The band edge of a layered potential

(a) A particle on the line has H = −d²/dx² + V (ħ²/2m = 1). V is periodic, and each period has layers of widths w = (1/2, 1/2, 1/2) and heights h = (0, 4, 1). Enclose the bottom E₀ of the spectrum.
(b) As in (a), with h = (0, 4, 8).

Bounds are rounded outwards (lower ones down, upper ones up), the free gap is rounded down, and the rank-one test's sum is rounded up. Percentages come from the rounded numbers as printed.

(a) The bottom belongs to a periodic function, and H ≥ V + W′ − W² for any W. The mean of V is μ = (2 + 1/2)/(3/2) = 5/3, an upper bound. With W′ = μ − V, W passes the interfaces at 0, 5/6, −1/3, 0 plus a constant, so centring it gives E₀ ≥ 5/3 − (7/12)² = 191/144 > 1.32638.

On one period −d²/dx² ≥ Δ(1 − |1⟩⟨1|), with Δ ≤ 4π²/(Σw)², the free gap, and |1⟩ the normalized constant. By Cauchy–Schwarz, H ≥ E if E < Δ and Σw/(h + Δ − E) ≤ Σw/Δ. Here 16π²/9 > 17 = Δ, and E = 3/2 passes the rank-one test: 1/31 + 1/39 + 1/33 ≤ 0.088203 ≤ 3/34. So E₀ ≥ 3/2 = 1.5.

For an upper bound let g be periodic with mean zero and g″ = V − μ, so that ∫Vg = −∫g′². At depth t in each layer, the first-order correction is
  g = 7/72 + t/6 − 5t²/6: ∫g′² = 13/216, ∫g² = 11/3456
  g = −1/36 − 2t/3 + 7t²/6: ∫g′² = 13/216, ∫g² = 29/5760
  g = −5/72 + t/2 − t²/3: ∫g′² = 13/216, ∫g² = 1/640
In all ∫g′² = 13/72, ∫g² = 169/17280 and ∫(V − μ)g² = 7/1296. So 1 + g gives E₀ ≤ 5/3 + (−13/72 + 7/1296)/(3/2 + 169/17280) = 40455/26089 < 1.55066.

So 1.50000 ≤ E₀ ≤ 1.55066, a gap of 44% of the depth below V's mean (0.116). Numerically (uncertified) E₀ ≈ 1.550387. On the same scale the lower bounds 1.32638 and 1.50000 miss it by 193% and 43%, and the upper bounds 1.66667 and 1.55066 by 100% and 0.24%.

(b) The mean of V is μ = (2 + 4)/(3/2) = 4, an upper bound. With W′ = μ − V, W passes the interfaces at 0, 2, 2, 0 plus a constant, so centring it gives E₀ ≥ 4 − 1² = 3.

Here 16π²/9 > 17 = Δ, and E = 27/8 passes the rank-one test: 4/109 + 4/141 + 4/173 ≤ 0.088188 ≤ 3/34. So E₀ ≥ 27/8 = 3.375.

At depth t in each layer, the first-order correction is
  g = 4t/3 − 2t²: ∫g′² = 2/9, ∫g² = 17/1080
  g = 1/6 − 2t/3: ∫g′² = 2/9, ∫g² = 1/216
  g = −1/6 − 2t/3 + 2t²: ∫g′² = 2/9, ∫g² = 17/1080
In all ∫g′² = 2/3, ∫g² = 13/360 and ∫(V − μ)g² = 0. So 1 + g gives E₀ ≤ 4 + (−2/3)/(3/2 + 13/360) = 1972/553 < 3.5661.

So 3.3750 ≤ E₀ ≤ 3.5661, a gap of 44% of the depth below V's mean (0.437). Numerically (uncertified) E₀ ≈ 3.56282. On the same scale the lower bounds 3.0000 and 3.3750 miss it by 129% and 43%, and the upper bounds 4.0000 and 3.5661 by 100% and 0.75%.